Boundary terms in a cluster bound for the extended Hubbard model of linear [N]phenylene

An infinite chain of C6H2 units is modelled by one π orbital on each of the sites A, B, C, D, E, F (carbon). Each cell's bonds, with the far end's cell offset in brackets, are of three types:
  α: A–B, A–F, C–D, D–E, with t = 2.4
  β: B–C, E–F, with t = 2.4
  γ: B–F(1), C–E(1), with t = 2.2
Coordination numbers are 2 for A and D, and 3 for B, C, E and F.

  H = Σ_bonds [−t T_ij + V q_i q_j] + Σ_sites (U/2) q_i²,

with T_ij = Σ_σ (c†_iσ c_jσ + h.c.) and q_i = n_i − 1. Here V = 1.5 and U = 6. Energies are in eV. There is n = 1 electron per site, and e is the ground-state energy per site.

Take the cluster A0 B0 C0 F0 F1, with sites numbered 1 to 5 in that order. Sites are named by position, so B1 is site B of cell 1. Which equalities between the means of equivalent operators raise its lower bound on e most, starting from equal weights?

Bounds are rounded outwards (lower ones down, upper ones up). Gaps and percentages come from the printed numbers.

Averaging a ground state over the lattice's symmetries keeps its energy and gives equivalent terms equal means. The equivalent sites are A ~ D and B ~ C ~ E ~ F. So if a cluster operator h has the same total coefficient, for each type of term, as one cell of H, then 6e = ⟨h⟩, which is at least the lowest level λ of h over all sectors of particle number and Sᶻ. Particle–hole symmetry makes a chemical potential unnecessary. A cluster's means refer to the lowest state of h, or to a mixture if there are several. The cluster has the bonds α 12 14, β 23, γ 25. Equal weights give
  h = −4.8(T_12 + T_14 + T_23) − 4.4 T_25 + 6 q_1² + 3(q_2² + q_3² + q_4² + q_5²) + 3(q_1 q_2 + q_1 q_4 + q_2 q_3 + q_2 q_5),
and e ≥ −3.3042. The largest sector has 100 states. Some of the means that should agree are (uncertified)
  q_2² 0.468, q_3² 0.315, q_4² 0.371, q_5² 0.263;
  T_12 0.694, T_14 1.799;
  q_1 q_2 −0.088, q_1 q_4 −0.323.

Upper bounds come from trial states. Uncorrelated sites, filled at random so as to minimize just the on-site terms, have energy 0. A Hartree–Fock state in a doubled cell (local spins up to 0.15, hardly any net spin) gives e ≤ −2.1921. Matrix-product states of bond dimension 16, 40 and 100 give e ≤ −2.2350, −2.3322 and −2.3421. A gap is the distance from a lower bound to −2.3421, relative to the energy 2.3421 gained over the uncorrelated sites.

If operators O₁ and O₂ are equivalent in the lattice, a multiple of O₁ − O₂ may be added to h, and the best one forces ⟨O₁⟩ = ⟨O₂⟩. We write S_i for the spin at i, P_ij = c†_i↑ c†_i↓ c_j↓ c_j↑ + h.c., X_ij = Σ_σ (c†_iσ c_jσ + h.c.)(n_i,−σ − ½) and Y_ij = Σ_σ (c†_iσ c_jσ + h.c.)(n_i,−σ − n_j,−σ)². For the five types of operator whose means disagree most, among simple ones on up to three orbitals, imposing just the most violated relation gives
  Y_14 − Y_12, with mean 1.277: e ≥ −3.0024;
  T_14 − T_12, with mean 1.105: e ≥ −3.0274;
  q_2² T_14 − q_4² T_12, with mean 0.559: e ≥ −3.1114;
  S_1·S_2 − S_1·S_4, with mean 0.360: e ≥ −3.0487;
  P_14 − P_12, with mean 0.261: e ≥ −3.1409.
Each step below makes such trials and keeps the best, reoptimizing all coefficients. An arrow is a translation, and ~ another symmetry.
step | O₁ | O₂ | their sites | ⟨O₁⟩, ⟨O₂⟩ before | both after | lower bound | its rise as a share of the starting gap
1 | Y_14 | Y_12 | A0 F0 ~ A0 B0 | 1.695, 0.418 | 1.029 | −3.0024 | 31%
2 | q_2² | q_5² | B0 ~ F1 | 0.471, 0.197 | 0.434 | −2.9017 | 10%
3 | q_2² | q_3² | B0 ~ C0 | 0.434, 0.185 | 0.417 | −2.8335 | 7.1%
4 | q_1² q_2² | q_1² q_4² | A0 B0 ~ A0 F0 | 0.223, 0.174 | 0.227 | −2.8144 | 2.0%
5 | X_53 | X_35 | F1 C0 ~ C0 F1 | 0.126, 0.112 | 0.118 | −2.8143 | 0.01%
6 | q_4² T_12 | q_2² T_14 | F0 A0 B0 ~ B0 A0 F0 | 0.568, 0.562 | 0.563 | −2.8142 | 0.01%

Steps 1, 4, 5 and 6 bring in operators that h did not contain. Rounded to three decimals, the final certificate adds to h
  3.649(Y_14 − Y_12) + 2.736(q_2² − q_5²) + 2.678(q_2² − q_3²) + 4.674(q_1² q_2² − q_1² q_4²) + 0.078(X_53 − X_35) + 0.157(q_4² T_12 − q_2² T_14).
With 0, 1, 2, … electrons the lowest levels are about 30.00, 4.32, −12.25, −15.82, −16.885, −16.885, −16.885, −15.82, −12.25, 4.32, 30.00. The proved minimum gives e ≥ −16.8852/6 = −2.8142.

Optimizing the weights of H's terms imposes 5 relations and gives −2.8144. Whole families add to that:
family | more relations | lower bound | share of that gap closed
+ the families on up to two orbitals together | 6 | −2.8140 | 0.1%
+ the families on up to three orbitals together | 8 | −2.8139 | 0.1%
The families X_ij, S_i·S_j, q_k² T_ij, q_k² S_i·S_j, P_ij, Y_ij and q_i² q_j², with eight relations in all, gain next to nothing alone and have no row. The last row took 0.1 s from a warm start, and the six chosen relations reach 99.9% of its gain over their starting point.

The gap 0.4718 of the best bound splits among the terms of H by the difference of their uncertified means:
term | coefficient per site | mean in the bound | in the best trial state | part of the gap
q_i² on A and D | 1 | 0.3884 | 0.3745 | −0.0139
q_i² on B, C, E and F | 2 | 0.3969 | 0.3791 | −0.0356
T_ij on α bonds | −1.6 | 1.3562 | 1.2366 | 0.1914
q_i q_j on α bonds | 1 | −0.2006 | −0.1696 | 0.0310
T_ij on β bonds | −0.8 | 1.0138 | 1.1442 | −0.1043
q_i q_j on β bonds | 0.5 | −0.1325 | −0.1508 | −0.0092
T_ij on γ bonds | −11/15 | 0.9399 | 0.4242 | 0.3782
q_i q_j on γ bonds | 0.5 | −0.1181 | −0.0499 | 0.0341
These approximate parts add up to 0.4717.

Result: −2.8139 ≤ e ≤ −2.3421 eV, a gap of 20%. The lower bound comes from adding the families on up to three orbitals together, by a separate certificate that is not shown. The best mean-field energy found, −2.1921, is too high by 0.1500 to 0.6218.